The best order of 4 unequal parallel dipoles in a linear harmonic trap

4 classical particles move on the x axis: 1 of kind A (moment q = 1, trap energy 0.5x² − 0.5x), 1 of kind B (moment q = 4, trap energy 2x² + 0.4x), 1 of kind C (moment q = 4, trap energy 2x² − 2x) and 1 of kind D (moment q = 4, trap energy 2x² − 0.4x). A pair at distance r adds qq′/r³. Find the order in the ground state, and enclose its energy E₀.

Bounds, including the cost of other orders, are rounded outwards (lower ones down, upper ones up), and the closest rival's energy down and its slack up. Percentages come from the printed bounds.

In a fixed order each pair energy is convex in x′ − x, so it lies above its tangent at trial positions, a constant force 3qq′/r⁴. The particles then decouple. With G the net force on one from the others and the linear term, minimizing kx²/2 − Gx, where k = q, gives E ≥ E_trial − Σ (kx − G)²/(2k) for that whole order. Take BDCA at −1.7, 0, 1.6, 3.1. For each later particle, a row gives the distance, the pair energy and the force on that particle.
B₁ | 1.7, 3.257, 5.747 | 3.3, 0.445, 0.405 | 4.8, 0.036, 0.023
D₂ | 1.6, 3.906, 7.324 | 3.1, 0.134, 0.13
C₃ | 1.5, 1.185, 2.37
particle | G | kx | slack
B₁ | −6.575 | −6.8 | 0.0063
D₂ | −1.307 | 0 | 0.21
C₃ | 7.359 | 6.4 | 0.11
A₄ | 3.023 | 3.1 | 0.0030
The rows' pair energies sum to 3.738 + 4.04 + 1.185, and the trap adds 10.275. The minimum for BDCA is therefore in [18.90, 19.24].

trial for BDCA | lower | upper | gap/E₀
equal spacing 1.6 from −1.7, matched to the equilibrium | 18.36 | 19.36 | 5.2%
equilibrium rounded to 0.1 | 18.90 | 19.24 | 1.8%
equilibrium rounded to 0.01 | 19.21034 | 19.21079 | 0.0023%
equilibrium rounded to 0.001 | 19.210682 | 19.210702 | 0.00010%

The closest rival, DBCA, taken at −1.7, −0.1, 1.6, 3.1, has the unbalanced forces −0.552, 1.463, −0.619, −0.093, so it can't go below its energy less its slack, 20.566 − 0.358 = 20.208. Certifying all 24 orders at their equilibria, in interval arithmetic, took 0.03 s. The table has the lowest 14 and the highest two.
rank | order | spacings | E, at least
1 | BDCA | 1.68, 1.65, 1.49 | 19.210699
2 | DBCA | 1.63, 1.65, 1.49 | 20.53
3 | ABDC | 1.42, 1.62, 1.69 | 21.10
4 | BDAC | 1.66, 1.19, 1.21 | 21.27
5 | BCDA | 1.69, 1.57, 1.50 | 21.78
6 | BADC | 1.22, 1.17, 1.66 | 22.04
7 | ADBC | 1.42, 1.58, 1.69 | 22.38
8 | DBAC | 1.61, 1.20, 1.22 | 22.58
9 | ABCD | 1.42, 1.63, 1.60 | 23.73
10 | DABC | 1.19, 1.15, 1.67 | 23.93
11 | DCBA | 1.65, 1.54, 1.50 | 24.36
12 | BACD | 1.22, 1.17, 1.58 | 24.63
13 | BCAD | 1.66, 1.15, 1.16 | 25.04
14 | CBDA | 1.57, 1.58, 1.50 | 25.68
23 | CDAB | 1.55, 1.13, 1.14 | 30.73
24 | CADB | 1.15, 1.11, 1.56 | 31.46
The first equilibrium's energy is at most 19.210700. So 19.210699 ≤ E₀ ≤ 19.210700, and the ground state is BDCA. Any other order costs at least 1.3 more, about 6.8% of E₀.